Model of an ion on its carrier and first blue sideband: bounds on ⟨a†a⟩

A doublet (σz = ±1, σ₊ = σ₋† = |↑⟩⟨↓|) couples to an untruncated oscillator a. In units of a's quantum,
H = a†a + 2.5σz + 0.25(σ₊ + σ₋) + 0.6(a†σ₊ + aσ₋).
Enclose ⟨a†a⟩ in the lowest of the states that H connects to |0,↑⟩ (no quanta).

Bounds are rounded outwards (lower ones down, upper ones up), and pivots are rounded down. Widths come from the printed numbers.

aσ₋ annihilates |0,↑⟩, and σ₋ and a†σ₊ alternately generate |0,↑⟩, |0,↓⟩, |1,↑⟩, |1,↓⟩, |2,↑⟩, …. In this chain d(n) = ⟨n|H|n⟩ and β(n) = ⟨n−1|H|n⟩², counting sites from 0.
|j,↑⟩: d(2j) = j + 2.5, β(2j) = 0.36j.
|j,↓⟩: d(2j+1) = j − 2.5, β(2j+1) = 0.0625.
Thus d = 2.5, −2.5, 3.5, −1.5, 4.5, −0.5, 5.5, 0.5, … and β = 0, 0.0625, 0.36, 0.0625, 0.72, 0.0625, 1.08, 0.0625, ….

The lowest state is a trial state for H + εa†a, whose lowest level therefore obeys E(ε) ≤ E(0) + ε⟨a†a⟩. So E(0) is needed from above, and E(±ε) from below. The state ψ = (5, −100, 10, −3) has Σψ² = 10134 and Σdψ² = 62.5 − 25000 + 350 − 13.5 = −24601, and the links subtract 2(500√0.0625 + 1000√0.36 + 30√0.0625) ≥ 1465, so ⟨H⟩ ≤ (−24601 − 1465)/10134 ≤ −2.5721. Its own value of a†a, (100 + 9)/10134 ≈ 0.0108, is no bound.

For ε = 0.05, d(2j) = 1.05j + 2.5 and d(2j+1) = 1.05j − 2.5. For any weight q > 0, a link can lower the energy by at most qψ(n)² + (β/q)ψ(n−1)², by a completed square. So H ≥ diag R, with R(n) = d(n) − q(n) − β(n+1)/q(n+1) and q(0) = 0. The weights q(2j) = 0.8j and q(2j+1) = 0.5 give
R(2j) = 1.05j + 2.5 − 0.8j − 0.125 = 0.25j + 2.375,
R(2j+1) = 1.05j − 2.5 − 0.5 − 0.45 = 1.05j − 3.45.
Beyond site 4, R(n) ≥ R(5) = −1.35 ≥ x = −2.5719, so there the pivots of H − x, eliminated inwards by p(n) = d(n) − x − β(n+1)/p(n+1), are at least q(n). From q(5) = 0.5, rounding down:
p(4): 7.1719 − 0.0625/0.5 → 7.0469
p(3): 1.1219 − 0.72/7.0469 → 1.0197
p(2): 6.1219 − 0.0625/1.0197 → 6.0606
p(1): 0.0719 − 0.36/6.0606 → 0.0124
p(0): 5.0719 − 0.0625/0.0124 → 0.0315
All are positive, so E(0.05) ≥ −2.5719.

For ε = −0.05, d(2j) = 0.95j + 2.5 and d(2j+1) = 0.95j − 2.5. The same q gives R(2j) = 0.15j + 2.375 and R(2j+1) = 0.95j − 3.45. Beyond site 4, R(n) ≥ R(5) = −1.55 ≥ x = −2.5729, and from q(5) = 0.5:
p(4): 6.9729 − 0.0625/0.5 → 6.8479
p(3): 1.0229 − 0.72/6.8479 → 0.9177
p(2): 6.0229 − 0.0625/0.9177 → 5.9547
p(1): 0.0729 − 0.36/5.9547 → 0.0124
p(0): 5.0729 − 0.0625/0.0124 → 0.0325
So E(−0.05) ≥ −2.5729.

Hence ⟨a†a⟩ ≥ (−2.5719 + 2.5721)/0.05 = 0.004 and ⟨a†a⟩ ≤ (−2.5721 + 2.5729)/0.05 = 0.016. With more digits in the energies, and ⟨a†a⟩ ≈ 0.0105 as the scale:
last site kept | ε | lower | upper | width/⟨a†a⟩
2 | ±0.1 | −0.003 | 0.023 | 2.5
2 | ±0.01 | −0.12 | 0.14 | 25
2 | ±0.001 | −1.23 | 1.25 | 236
4 | ±0.1 | 0.01026 | 0.01081 | 0.052
4 | ±0.01 | 0.01037 | 0.01067 | 0.029
4 | ±0.001 | 0.0093 | 0.0118 | 0.24
6 | ±0.1 | 0.01027 | 0.01079 | 0.050
6 | ±0.01 | 0.010493 | 0.010545 | 0.0050
6 | ±0.001 | 0.0105157 | 0.0105216 | 5.6e-4

The curvature −E″(0) ≈ 0.0051 adds about 0.0051|ε| to the width at small ε, while errors in the energies are divided by |ε|. From the row with last site 6 and ε = ±0.001, 0.0105157 ≤ ⟨a†a⟩ ≤ 0.0105216.